Bottom of the lowest band, from local energies, in a hexagonal lattice with plane group p6

A particle in the infinite continuum has H = −∇² + V, where

V = 2.5 C₁ + 2 C₂ − C₃
C₁ = cos x + cos y + cos(x − y)
C₂ = cos(3x − y) + cos(2x − 3y) + cos(x + 2y)
C₃ = cos 3x + cos 3y + cos(3x − 3y)

The coordinates are the phases bᵢ·r of the cell's reciprocal basis, so ∇² = ∂x² + ∂x∂y + ∂y², with energies in units of ħ²b₁²/2m. Reciprocal vectors G = (h, j) have integer entries, and |G|² = h² + hj + j². Bound the least energy E₀, which is measured from V's mean.

Bounds are rounded outwards (lower ones down, upper ones up). Percentages come from the printed numbers.

Term by term V ≥ −(2.5×3 + 2×3 + 1×3) = −16.5, and subdividing the cell proves V ≥ v = −9.76. To improve on E₀ ≥ −9.76, write H = (∇ + ∇S)†·(∇ + ∇S) + ε, with S real and periodic. Here ε = V + ∇²S − |∇S|² is the local energy of exp(−S). The first term is nonnegative and annihilates exp(−S), so min ε ≤ E₀ ≤ max ε (Barta).

Build S from C₁, C₂ and C₃. Each symmetrized wave C below has −∇²C = tC, so its coefficient in ∇Cᵢ·∇Cⱼ is that in CᵢCⱼ times (tᵢ + tⱼ − t)/2.

wave | t | size at most
C₁ | 1 | 3
C₂ | 7 | 3
C₃ | 9 | 3
C₄ = cos(2x − y) + cos(x − 2y) + cos(x + y) | 3 | 3
C₅ = cos 2x + cos 2y + cos(2x − 2y) | 4 | 3
C₆ = cos(3x − 2y) + cos(2x + y) + cos(x − 3y) | 7 | 3
C₇ = cos(4x − 2y) + cos(2x − 4y) + cos(2x + 2y) | 12 | 3
C₈ = cos(4x − y) + cos(3x − 4y) + cos(x + 3y) | 13 | 3
C₉ = cos(4x − 3y) + cos(3x + y) + cos(x − 4y) | 13 | 3
C₁₀ = cos 4x + cos 4y + cos(4x − 4y) | 16 | 3
C₁₁ = cos(5x − 3y) + cos(3x + 2y) + cos(2x − 5y) | 19 | 3
C₁₂ = cos(5x − 4y) + cos(4x + y) + cos(x − 5y) | 21 | 3
C₁₃ = cos(6x − 3y) + cos(3x − 6y) + cos(3x + 3y) | 27 | 3
C₁₄ = cos(6x − 2y) + cos(4x − 6y) + cos(2x + 4y) | 28 | 3
C₁₅ = cos(6x − 4y) + cos(4x + 2y) + cos(2x − 6y) | 28 | 3
C₁₆ = cos(6x − y) + cos(5x − 6y) + cos(x + 5y) | 31 | 3
C₁₇ = cos 6x + cos 6y + cos(6x − 6y) | 36 | 3

C₁² = 3/2 + C₁ + C₄ + (1/2) C₅, so |∇C₁|² = 3/2 + (1/2) C₁ − (1/2) C₄ − (1/2) C₅
C₁C₂ = (1/2) C₄ + (1/2) C₅ + (1/2) C₆ + (1/2) C₃ + (1/2) C₇ + (1/2) C₈, so ∇C₁·∇C₂ = (5/4) C₄ + C₅ + (1/4) C₆ − (1/4) C₃ − C₇ − (5/4) C₈
C₁C₃ = (1/2) C₅ + (1/2) C₂ + (1/2) C₆ + (1/2) C₈ + (1/2) C₉ + (1/2) C₁₀, so ∇C₁·∇C₃ = (3/2) C₅ + (3/4) C₂ + (3/4) C₆ − (3/4) C₈ − (3/4) C₉ − (3/2) C₁₀
C₂² = 3/2 + C₂ + C₁₂ + (1/2) C₁₄, so |∇C₂|² = 21/2 + (7/2) C₂ − (7/2) C₁₂ − (7/2) C₁₄
C₂C₃ = (1/2) C₁ + (1/2) C₅ + (1/2) C₈ + (1/2) C₁₁ + (1/2) C₁₅ + (1/2) C₁₆, so ∇C₂·∇C₃ = (15/4) C₁ + 3 C₅ + (3/4) C₈ − (3/4) C₁₁ − 3 C₁₅ − (15/4) C₁₆
C₃² = 3/2 + C₃ + C₁₃ + (1/2) C₁₇, so |∇C₃|² = 27/2 + (9/2) C₃ − (9/2) C₁₃ − (9/2) C₁₇

For S = s₁C₁ + s₂C₂ + s₃C₃, ε has mean −1.5 s₁² − 10.5 s₂² − 13.5 s₃², and its terms include C₁ times 2.5 − s₁ − 0.5 s₁² − 7.5 s₂s₃, C₂ times 2 − 7 s₂ − 1.5 s₁s₃ − 3.5 s₂² and C₃ times −1 − 9 s₃ + 0.5 s₁s₂ − 4.5 s₃².

The coefficients 2.5, 2/7 and −1/9 would make ∇²S cancel V. Tuned for a term-by-term estimate, S = 0.25 C₂ − 0.039 C₃ gives
ε = −0.6767835 + 2.573125 C₁ + 0.03125 C₂ − 0.6558445 C₃ + 0.0585 C₅ + 0.014625 C₈ − 0.014625 C₁₁ + 0.21875 C₁₂ + 0.0068445 C₁₃ + 0.21875 C₁₄ − 0.0585 C₁₅ − 0.073125 C₁₆ + 0.0068445 C₁₇.
The waves add up to at most 11.793 in size, so E₀ ≥ −12.47, which is no better than v.

Tuned for the true minimum, S = 0.96 C₁ + 0.091 C₂ − 0.11 C₃ gives
ε = −1.6327005 + 1.154275 C₁ + 1.4924165 C₂ − 0.02077 C₃ + 0.2424 C₄ + 0.66294 C₅ + 0.11472 C₆ + 0.17472 C₇ + 0.075015 C₈ − 0.1584 C₉ − 0.3168 C₁₀ − 0.015015 C₁₁ + 0.0289835 C₁₂ + 0.05445 C₁₃ + 0.0289835 C₁₄ − 0.06006 C₁₅ − 0.075075 C₁₆ + 0.05445 C₁₇.
Subdivision proves −4.78 ≤ ε ≤ 8.7 everywhere.

Since min ε is concave in S, it can be maximized numerically, and then proved by subdivision. The listed waves join S in order of their terms' sizes in the last ε above. The shortfall is measured from the upper end of −3.832 ≤ E₀ ≤ −3.831, which Ritz's method and a Schur complement give in 438 fully symmetric functions (the ground state is positive, so it has that symmetry).

waves in S | rounded coefficients of C₁, C₂, C₃ | E₀ ≥ | relative shortfall | time
C₁, C₂ and C₃ | 0.96, 0.090, −0.11 | −4.775 | 25% | 63 ms
+ C₅, C₁₀ | 1.0, 0.11, −0.08 | −4.449 | 16% | 0.1 s
+ C₄, C₇, C₉ | 1.1, 0.16, −0.12 | −4.056 | 5.9% | 0.1 s
+ C₆, C₈, C₁₃, C₁₅, C₁₆ | 1.3, 0.20, −0.06 | −3.985 | 4.0% | 0.3 s
+ C₁₁, C₁₂, C₁₄, C₁₇ | 1.0, 0.22, −0.05 | −3.945 | 3.0% | 0.6 s

Add one wave to C₁, C₂ and C₃ and optimize again, for six of the 14 others. C₄ with a rounded coefficient of −0.24 gives E₀ ≥ −4.433 (removing 36% of the shortfall), C₅ with 0.16 gives −4.465 (33%), C₆ with −0.027 gives −4.714 (6.5%), C₇ with 0.034 gives −4.702 (7.7%), C₉ with 0.0096 gives −4.683 (9.7%) and C₁₀ with −0.0090 gives −4.568 (22%).

Second-order perturbation theory gives −2.5²×(3/2)/1 − 2²×(3/2)/7 − 1²×(3/2)/9 ≈ −10.40, which is provably too low, by about 171% of |E₀|.